Seven strictly correlated electrons in a power-law dot

In the continuous plane, seven electrons have a density ρ ∝ (1 + r²/4)⁻⁵. Pairs at distance d repel with w = 1/d. V is the least mean repulsion of any plan, a joint distribution of the 7 positions with density ρ.

Bounds on V and on integrals are rounded outwards (lower ones down, upper ones up), and percentages come from the printed numbers unless stated otherwise. The tangent's constant term is rounded down.

For a closed-form bound, project each position stereographically to a unit vector X in three dimensions, with r = 0.76 on the equator. Then 1/d = cc′/|X − X′| for c² = 1.52/(0.5776 + r²). By its tangent in |X − X′|² near 1.55², 1/|X − X′| is at least 0.6991 + 0.2685 X·X′. The pair sums are squares of Σc and ΣcX less self-terms, and a mean square is at least the squared mean. With ∫ρc ≥ 7.447, ∫ρc² ≤ 8.605 and |∫ρcX| ≥ 0.58, this gives V ≥ ½[0.6991(7.447² − 8.605) + 0.2685(0.58² − 8.605)] ≥ 15.2.

Upper bounds. The mean number N(r) within r is 1, 2, … at r = 0.396, 0.592, 0.775, 0.971, 1.21, 1.58. Cut ρ into 1400 thin annuli of equal weight, deal them into 200 equally likely configurations, optimize each one's angles and rotate it at random. Placing electrons at N(r) = t, 1 + t, 2 + t, … for 0 < t < 1 gives V ≤ 16.2240, the zigzag t, 2 − t, 2 + t, 4 − t, 4 + t, … gives 16.1213, and annealing the deal gives 16.0838 (3 s).

Lower bounds. Suppose w ≥ g = u(r) + u(r′) + Σ_{l≤L} K_l(r, r′) cos lθ at all radii and mutual angles θ, where each kernel K_l is positive semidefinite. Summed over all pairs and self-pairs, its term is a sum of squared multipole moments, which average at least those of ρ (zero for l > 0). So V ≥ 6∫ρu + ½∬ρρK₀ − ½Σ∫ρK_l(r, r). A semidefinite program finds g in 18 radial splines, and interval arithmetic checks it everywhere, lowering it slightly where needed. Gaps to the best plan are relative to its repulsion:
L | unknowns | V ≥ | gap | time | g at r = r′ = 0.87
0 | 171 | 12.6096 | 22% | 5 s | 0.575
1 | 342 | 15.3276 | 4.7% | 7 s | 0.802 + 0.300 cos θ
2 | 513 | 15.9483 | 0.84% | 7 s | 0.922 + 0.463 cos θ + 0.115 cos 2θ
3 | 684 | 16.0551 | 0.18% | 10 s | 0.981 + 0.547 cos θ + 0.175 cos 2θ + 0.038 cos 3θ
4 | 855 | 16.0556 | 0.18% | 11 s | 0.982 + 0.549 cos θ + 0.176 cos 2θ + 0.039 cos 3θ
Terms of g under 0.0005 in size are left out.

So 16.0556 ≤ V ≤ 16.0838. What follows is uncertified. In the best plan, multipole fluctuations account for 3% of the unrounded gap (l = 0) and 39% (l = 1). The rest is any other l, w − g on the plan's pairs, and discretization.

The bound's derivative approximates the Kantorovich potential v = δV/δρ; a trap −v would balance the repulsion. The last three columns are averages over the best plan, for an electron at r and for the count within r:
r | N(r) | ρ | v − v(2.4) | r² × outward force | distance to nearest neighbour | count's variance
0.17 | 0.20 | 2.1 | 4.96 | 0.04 | 0.76 | 0.16
0.3 | 0.60 | 2.0 | 4.73 | 0.21 | 0.77 | 0.24
0.45 | 1.25 | 1.7 | 4.34 | 0.62 | 0.74 | 0.19
0.57 | 1.88 | 1.5 | 3.97 | 1.10 | 0.75 | 0.44
0.69 | 2.54 | 1.3 | 3.56 | 1.65 | 0.78 | 0.39
0.81 | 3.19 | 1.0 | 3.16 | 2.22 | 0.82 | 0.15
0.93 | 3.80 | 0.84 | 2.76 | 2.75 | 0.88 | 0.36
1.1 | 4.57 | 0.59 | 2.25 | 3.39 | 0.97 | 0.56
1.2 | 4.95 | 0.48 | 1.98 | 3.72 | 1.0 | 0.63
1.5 | 5.83 | 0.24 | 1.28 | 4.50 | 1.2 | 0.14
1.8 | 6.35 | 0.11 | 0.744 | 4.99 | 1.4 | 0.23
2.4 | 6.80 | 0.026 | 0 | 5.58 | 1.9 | 0.16

How closely the rounded series for g follow w at r = r′ = 0.87:
θ | w | L = 1 | L = 2 | L = 4
15° | 4.403 | 1.092 | 1.469 | 1.692
30° | 2.221 | 1.062 | 1.380 | 1.545
45° | 1.502 | 1.014 | 1.249 | 1.343
60° | 1.149 | 0.952 | 1.096 | 1.130
75° | 0.944 | 0.880 | 0.942 | 0.944
90° | 0.813 | 0.802 | 0.807 | 0.806
105° | 0.724 | 0.724 | 0.703 | 0.715
120° | 0.664 | 0.652 | 0.633 | 0.659
150° | 0.595 | 0.542 | 0.579 | 0.595
180° | 0.575 | 0.502 | 0.574 | 0.570

Each program's dual is a relaxed pair distribution. In any plan 7 + 2⟨Σ_{i<j} cos lθ⟩ is a mean square, but these distributions need to keep it nonnegative only for l ≤ L:
l | L = 1 | L = 2 | L = 4 | plan
1 | 0.5 | 0.02 | 0.1 | 0.04
2 | −29 | 2.3 | 1.9 | 2.6
3 | 24 | −15 | 1.9 | 0.4
4 | 31 | 29 | 1.1 | 4
5 | −14 | 0.4 | 25 | 20
6 | −4 | 15 | −1.4 | 6

Some of the plan's configurations, as radii and angles from the outermost, with their repulsion before rounding:
2.7 at 0°, 1.0 at 162°, 0.99 at 233°, 0.87 at 92°, 0.75 at 302°, 0.65 at 20°, 0.12 at 181°: repulsion 16.0
2.2 at 0°, 1.2 at 178°, 1.0 at 249°, 0.96 at 107°, 0.62 at 316°, 0.60 at 39°, 0.21 at 180°: repulsion 16.2
1.9 at 0°, 1.4 at 172°, 1.1 at 245°, 0.95 at 103°, 0.59 at 309°, 0.53 at 36°, 0.27 at 181°: repulsion 16.1
1.7 at 0°, 1.4 at 152°, 1.3 at 230°, 0.81 at 89°, 0.66 at 290°, 0.44 at 15°, 0.33 at 181°: repulsion 16.1
1.6 at 0°, 1.6 at 156°, 1.3 at 236°, 0.86 at 92°, 0.62 at 292°, 0.40 at 23°, 0.37 at 182°: repulsion 16.1